The anatomy of a DQG certificate for 1,2-dioxetanone (C₂H₂O₃) with C1–O1 at 1.7 Å, (10e, 10o)

The model geometry is Cs, with these bond lengths in Å: C1–O1 1.18; C1–C2 1.51; C1–O3 1.37; C2–O2 1.44; O2–O3 1.42; C2–H1, C2–H2 1.09. Angles: O2–C2–C1 86°, O1–C1–C2 140°, H1–C2–C1 116°. Dihedrals: H1–C2–C1–O3 113°, O2–C2–C1–O3 0°, O1–C1–C2–O2 180°. From there C1–O1 is set to 1.7 Å, the pieces moving rigidly. H is the Coulomb Hamiltonian of 10 electrons in the 10 natural orbitals of a ¹A′ CASSCF/6-31G solution, with 14 inner orbitals (12 a′, 2 a″) kept full. This finite model is defined by its integrals in double precision, and its lower bounds say nothing about the continuum.

Orbitals (Cs labels; main atomic weights):
1 (a′): σ(C–C, C–H); C2 2s 39%, H 1s 35%
2 (a″): σ(C–H); C2 2p 57%, H 1s 39%
3 (a′): σ(C1–C2); C2 2p 49%, C1 2p 22%
4 (a′): σ(C1–O1); O1 2p 53%, C1 2p 30%
5 (a″): π(C1–O1); O1 2p 69%, C1 2p 29%
6 (a″): π*(C1–O1, C1–O3); C1 2p 59%, O1 2p 31%
7 (a′): σ*(C1–O1); O1 2p 45%, C1 2p 24%
8 (a′): σ*(C1–C2); C2 2p 38%, C1 2p 36%
9 (a″): σ*(C–H); H 1s 55%, C2 2p 38%
10 (a′): σ*(C–H); H 1s 54%, C2 2s 28%

The determinant Φ with occupations |2222200000⟩ lies at −300.9913 hartree. E is H's lowest singlet eigenvalue, in millihartree (mEh) from there, and −E will be called the correlation energy. Which spin and symmetry blocks of the D, Q and G conditions carry the lower bound, and which squares hold its slack?

Energy bounds are rounded outwards (lower ones down, upper ones up). The gaps and percentages that follow come from the printed numbers, except the channels' shares in Φ and Ψ, which are rounded to add up to 100%.

⟨H⟩ is linear in the one- and two-electron density matrices (the moments), so its minimum under conditions that every state obeys is a lower bound, here certified in interval arithmetic. The minimizing moments are called the optimum. With annihilators a, occupations n = a†a and their total N, ⟨B†B⟩ ≥ 0 for any linear combination B of monomials aa (D), a†a† (Q) or a†a (G). The moments are spin-invariant, and obey the sum rules ⟨X(N − 10)⟩ = ⟨XS_z⟩ = 0 for X = 1 or a†a. So the 10 electrons form 15 singlet and 30 triplet pairs, as do the 10 holes. The singlet operators are P(p,q) = (a_p↑a_q↓ + a_q↑a_p↓)/√2, P(p,p) = a_p↑a_p↓ and C(p,q) = (a†_p↑a_q↑ + a†_p↓a_q↓)/√2, and the triplets are represented by R(p,q) = a_p↑a_q↑ and M(p,q) = a†_p↑a_q↓. Each condition thus splits into a singlet and a triplet channel, which are matrices with a row for each operator.

Full CI (9,772 ¹A′ functions) gives a state Ψ with the leading weights |2222200000⟩ 0.828, |2222020000⟩ 0.063, |2221111000⟩ 0.039, |2220202000⟩ 0.021, |2220022000⟩ 0.0069, |1122200011⟩ 0.0046 and occupations 1.984, 1.976, 1.973, 1.893, 1.802, 0.199, 0.109, 0.023, 0.021, 0.020. Ψ proves E ≤ −213.6 and is numerically exact, so a lower bound's gap to that is its own slack. DQG gives E ≥ −239.5 in 3.6 s, a gap of 25.9 mEh, or 12% of the correlation energy.

The multipliers found write H − L = Σ w B†B, with L the bound and w ≥ 0 in mEh, up to the sum rules and the spin average. So in Φ the squares add up to −L = 239.5 mEh. These are the largest, with the leading terms of each normalized B (all such details are uncertified).
block | terms of B that annihilate Φ | its other terms | w | ⟨B†B⟩ in Φ | product
G singlet A′ | 0.53 C(4,7) + 0.37 C(3,8) + 0.35 C(5,6) + … | 0.21 C(6,5) − 0.20 C(3,3) + 0.17 C(7,4) + 0.10 C(2,2) + 0.07 C(1,1) + … | 1093 | 0.080 | 87.4
G singlet A′ | 0.59 C(2,9) − 0.54 C(1,10) + 0.26 C(3,10) + … | 0.11 C(2,2) − 0.10 C(4,4) − 0.10 C(6,5) − 0.09 C(5,5) + 0.09 C(9,2) + … | 1030 | 0.034 | 35.0
G singlet A′ | 0.34 C(7,7) − 0.32 C(3,8) − 0.28 C(10,10) + … | 0.33 C(4,4) + 0.29 C(5,5) − 0.25 C(1,1) − 0.24 C(2,2) − 0.12 C(3,3) + … | 1926 | 0.017 | 32.7
G triplet A′ | 0.65 M(4,7) + 0.38 M(5,6) + 0.27 M(3,8) + … | −0.16 M(6,5) − 0.15 M(7,4) − 0.04 M(8,3) + … | 235 | 0.053 | 12.5
That is 70% of the sum.

In Ψ they add up to the gap, and the bound would be exact if every B annihilated Ψ. These are the largest there.
block | terms of B that annihilate Φ | its other terms | w | ⟨B†B⟩ in Ψ | product
G singlet A′ | 0.53 C(4,7) + 0.37 C(3,8) + 0.35 C(5,6) + … | 0.21 C(6,5) − 0.20 C(3,3) + 0.17 C(7,4) + 0.10 C(2,2) + 0.07 C(1,1) + … | 1093 | 0.0025 | 2.73
G singlet A′ | 0.34 C(7,7) − 0.32 C(3,8) − 0.28 C(10,10) + … | 0.33 C(4,4) + 0.29 C(5,5) − 0.25 C(1,1) − 0.24 C(2,2) − 0.12 C(3,3) + … | 1926 | 0.00091 | 1.75
G singlet A″ | 0.37 C(4,6) − 0.30 C(3,6) + 0.28 C(3,2) + … | −0.05 C(6,3) + 0.03 C(7,5) + 0.02 C(6,4) − 0.02 C(8,5) − 0.02 C(9,4) + … | 209 | 0.0057 | 1.19
G triplet A″ | 0.81 M(4,6) + 0.28 M(4,5) + 0.25 M(6,7) + … | −0.14 M(7,5) + 0.04 M(6,3) − 0.03 M(6,4) + … | 127 | 0.0079 | 1.00
That is 26% of the sum.

Each channel's share of those two sums, over all its squares before rounding, and the bound without it:
channel | rows | in Φ | in Ψ | E ≥ without it | factor on the gap
D singlet | 55 | 5% | 5% | −244.5 | ×1.19
D triplet | 45 | < 1% | 3% | −241.0 | ×1.06
Q singlet | 55 | 8% | 9% | −245.9 | ×1.25
Q triplet | 45 | < 1% | 4% | −239.9 | ×1.02
G singlet | 100 | 73% | 61% | −2356 | ×82.7
G triplet | 100 | 14% | 18% | −256.3 | ×1.65

Without the G singlet, the optimum violates G, for example on orbitals 1 [σ(C–C, C–H)], 5 [π(C1–O1)] and 10 [σ*(C–H)]. Take B₁ = a†₁₀↑a₅↑ and B₂ = a†₁↑a₅↑.
rounded mean of | Ψ | optimum
B₁†B₁ = n₅↑(1−n₁₀↑) = n₅↑ − n₅↑n₁₀↑ | 0.892 | 0.148
B₂†B₂ = (1−n₁↑)n₅↑ = n₅↑ − n₁↑n₅↑ | 0.007 | 0.058
B₁†B₂ = −n₅↑a†₁↑a₁₀↑ | 0.000 | −0.202
In the last column the cross term's size exceeds the Cauchy–Schwarz limit √(0.148×0.058) = 0.093. For B = B₁ + B₂, ⟨B†B⟩ = 0.148 + 0.058 − 2×0.202 = −0.198, against 0.899 in Ψ.

Without the G triplet, the optimum violates G, for example on orbitals 4 [σ(C1–O1)] and 5 [π(C1–O1)]. Take B₁ = a†₄↑a₄↓ and B₂ = a†₅↑a₅↓.
rounded mean of | Ψ | optimum
B₁†B₁ = (1−n₄↑)n₄↓ = n₄↓ − n₄↑n₄↓ | 0.023 | 0.010
B₂†B₂ = (1−n₅↑)n₅↓ = n₅↓ − n₅↑n₅↓ | 0.022 | 0.006
B₁†B₂ = a†₄↓a₄↑a†₅↑a₅↓ = a†₄↓a†₅↑a₅↓a₄↑ | −0.015 | −0.024
In the last column the cross term's size exceeds the Cauchy–Schwarz limit √(0.010×0.006) = 0.008. For B = B₁ + B₂, ⟨B†B⟩ = 0.010 + 0.006 − 2×0.024 = −0.032, against 0.015 in Ψ.

Without the Q singlet, the optimum violates Q, for example on orbitals 3 [σ(C1–C2)], 5 [π(C1–O1)] and 6 [π*(C1–O1, C1–O3)]. Take B₁ = a†₆↑a†₆↓, B₂ = a†₅↑a†₅↓ and B₃ = a†₃↑a†₃↓.
rounded mean of | Ψ | optimum
B₁†B₁ = (1−n₆↑)(1−n₆↓) = 1 − n₆↑ − n₆↓ + n₆↑n₆↓ | 0.878 | 0.878
B₂†B₂ = (1−n₅↑)(1−n₅↓) = 1 − n₅↑ − n₅↓ + n₅↑n₅↓ | 0.077 | 0.072
B₃†B₃ = (1−n₃↑)(1−n₃↓) = 1 − n₃↑ − n₃↓ + n₃↑n₃↓ | 0.007 | 0.010
B₁†B₂ = a₆↓a₆↑a†₅↑a†₅↓ = a†₅↑a†₅↓a₆↓a₆↑ | −0.248 | −0.253
B₁†B₃ = a₆↓a₆↑a†₃↑a†₃↓ = a†₃↑a†₃↓a₆↓a₆↑ | −0.015 | −0.071
B₂†B₃ = a₅↓a₅↑a†₃↑a†₃↓ = a†₃↑a†₃↓a₅↓a₅↑ | 0.004 | −0.003
For B = B₁ + 2B₂ + 2B₃, the last column gives ⟨B†B⟩ = 0.878 + 4×0.072 + 4×0.010 − 4×0.253 − 4×0.071 − 8×0.003 = −0.114, against 0.194 in Ψ.

Without the D singlet, the optimum violates D, for example on orbitals 4 [σ(C1–O1)], 7 [σ*(C1–O1)] and 8 [σ*(C1–C2)]. Take B₁ = a₄↓a₄↑, B₂ = a₇↓a₇↑ and B₃ = a₈↓a₈↑.
rounded mean of | Ψ | optimum
B₁†B₁ = n₄↑n₄↓ | 0.923 | 0.921
B₂†B₂ = n₇↑n₇↓ | 0.031 | 0.034
B₃†B₃ = n₈↑n₈↓ | 0.008 | 0.010
B₁†B₂ = a†₄↑a†₄↓a₇↓a₇↑ | −0.158 | −0.183
B₁†B₃ = a†₄↑a†₄↓a₈↓a₈↑ | −0.010 | −0.057
B₂†B₃ = a†₇↑a†₇↓a₈↓a₈↑ | 0.002 | −0.010
For B = B₁ + 3B₂ + 2B₃, the last column gives ⟨B†B⟩ = 0.921 + 9×0.034 + 4×0.010 − 6×0.183 − 4×0.057 − 12×0.010 = −0.179, against 0.270 in Ψ.

Without the D triplet, the optimum violates D, for example on orbitals 1 [σ(C–C, C–H)], 2 [σ(C–H)], 3 [σ(C1–C2)] and 9, 10 [σ*(C–H)]. Take B₁ = a₁₀↑a₃↑, B₂ = a₁₀↑a₁↑ and B₃ = a₉↑a₂↑.
rounded mean of | Ψ | optimum
B₁†B₁ = n₃↑n₁₀↑ | 0.0079 | 0.0063
B₂†B₂ = n₁↑n₁₀↑ | 0.0046 | 0.0029
B₃†B₃ = n₂↑n₉↑ | 0.0023 | 0.0001
B₁†B₂ = n₁₀↑a†₃↑a₁↑ | 0.0027 | 0.0033
B₁†B₃ = a†₃↑a†₁₀↑a₉↑a₂↑ | −0.0011 | −0.0019
B₂†B₃ = a†₁↑a†₁₀↑a₉↑a₂↑ | 0.0019 | 0.0013
For B = B₁ − B₂ + B₃, the last column gives ⟨B†B⟩ = 0.0063 + 0.0029 + 0.0001 − 2×0.0033 − 2×0.0019 − 2×0.0013 = −0.0037, against 0.0034 in Ψ.

Dropping a single symmetry block of G gives these lower bounds, and factors on the gap.
symmetry | rows | singlet | triplet
A′ | 52 | −2343 (×82.2) | −256.2 (×1.64)
A″ | 48 | −258.7 (×1.74) | −240.8 (×1.05)